Testing whether energies add for a cosh-type well in two-dimensional hyperbolic space

(a) A particle in two-dimensional hyperbolic space of curvature −1 has H = −∇² + V with V = cosh²r − 4 sech⁴r (ħ²/2m = 1), where r is the distance from a fixed point. E₀ is its lowest energy. The ground state has no node, so work among radial states. Here ∇²ψ = ψ″ + ψ′ coth r, with weight sinh r. Put y = sech²r ∈ (0, 1], so that y′ = −2y tanh r, tanh²r = 1 − y and V = 1/y − 4y². Let e₁ and e₂ be the corresponding energies with V replaced by V₁ = −4y² and by V₂ = 1/y. Prove or refute the claim E₀ ≥ e₁ + e₂.
(b) As in (a), with V = cosh²r − 12 sech⁴r (which becomes 1/y − 12y²) and V₁ = −12y².

Bounds are rounded outwards (lower ones down, upper ones up). Percentages and bounds on e₁ + e₂ come from the rounded numbers as printed.

(a) Adding the two Hamiltonians counts the kinetic energy twice, so the claim is not automatic. For real W(r), integrating ‖ψ′ + Wψ‖² by parts gives H = A†A + U, with A = d/dr + W and U = V + div W − W², where div W = W′ + W coth r. As A†A ≥ 0, H ≥ inf U, and a number lies under U if the difference can be written with no negative term.

For V₁. With W = a tanh r, U = a − a² + (a² + a)y − 4y², and inf U is largest near a = 1.56. For W = (25/16) tanh r,
  div W = 25/16 + 25y/16 and W² = 625/256 − 625y/256
  U = −225/256 + 1025y/256 − 4y²
  U + 225/256 = 1025y/256 − 4y² = y(1025/256 − 4y) ≥ 0
so e₁ ≥ −225/256 > −0.88.

For V₂. With W = (a + by) tanh r, U = 1/y + a − a² + (a² − 2ab + a − b)y + (2ab − b² + 3b)y² + b²y³, and inf U is largest near a = 2.20 and b = −0.946. For W = (7/3 − y) tanh r,
  div W = 7/3 + 10y/3 − 3y² and W² = 49/9 − 91y/9 + 17y²/3 − y³
  U = 1/y − 28/9 + 121y/9 − 26y²/3 + y³
  y(U − 10/3) = 1 − 58y/9 + 121y²/9 − 26y³/3 + y⁴ = (y − 1/3)²[(1 − y)(7 − y) + 2/3] + (1/3)(y − 2/3)² ≥ 0
so e₂ ≥ 10/3 > 3.33.

For V. The state ψ = (sech r)^a has ⟨yⁿ⁺¹⟩/⟨yⁿ⟩ = (2a + 2n − 1)/(2a + 2n + 1), and kinetic energy 2a²/(2a + 1). So ⟨H⟩ = 2a²/(2a + 1) + (2a − 1)/(2a − 3) − 4(2a − 1)/(2a + 3), which has a minimum near a = 2.84, and a = 3 gives E₀ ≤ 18/7 + 5/3 − 20/9 = 127/63 < 2.02.

So E₀ ≤ 2.02 < 2.45 ≤ e₁ + e₂, and the claim is false. Numerically (uncertified) e₁ ≈ −0.225, e₂ ≈ 3.862 and E₀ ≈ 1.947, so the sum is off by 34% of the zero-point energy (4.95).

(b) For V₁. With W = (a + by) tanh r, U = a − a² + (a² − 2ab + a − b)y + (2ab − b² + 3b − 12)y² + b²y³, and inf U is largest near a = 2.61 and b = 1.33. For W = (31/12 + 4y/3) tanh r,
  div W = 31/12 + 5y/4 + 4y² and W² = 961/144 + 31y/144 − 46y²/9 − 16y³/9
  U = −589/144 + 149y/144 − 26y²/9 + 16y³/9
  U + 1025/243 = 497/3888 + 149y/144 − 26y²/9 + 16y³/9 = (y − 5/6)²(2/27 + 16y/9) + (11/144)(1 − y) ≥ 0
so e₁ ≥ −1025/243 > −4.22.

For V₂. With W = a tanh r, U = 1/y + a − a² + (a² + a)y, and inf U is largest near a = 1.53. For W = (3/2) tanh r,
  div W = 3/2 + 3y/2 and W² = 9/4 − 9y/4
  U = 1/y − 3/4 + 15y/4
  y(U − 37/12) = 1 − 23y/6 + 15y²/4 = (15/4)(y − 23/45)² + 11/540 ≥ 0
so e₂ ≥ 37/12 > 3.08.

For V. The state ψ = (sech r)^a has ⟨yⁿ⁺¹⟩/⟨yⁿ⟩ = (2a + 2n − 1)/(2a + 2n + 1), and kinetic energy 2a²/(2a + 1). So ⟨H⟩ = 2a²/(2a + 1) + (2a − 1)/(2a − 3) − 12(2a − 1)/(2a + 3), which has a minimum near a = 3.92, and a = 4 gives E₀ ≤ 32/9 + 7/5 − 84/11 = −1327/495 < −2.68.

So E₀ ≤ −2.68 < −1.14 ≤ e₁ + e₂, and the claim is false. Numerically (uncertified) e₁ ≈ −4.156, e₂ ≈ 3.862 and E₀ ≈ −2.685, so the sum is off by 29% of the zero-point energy (8.32).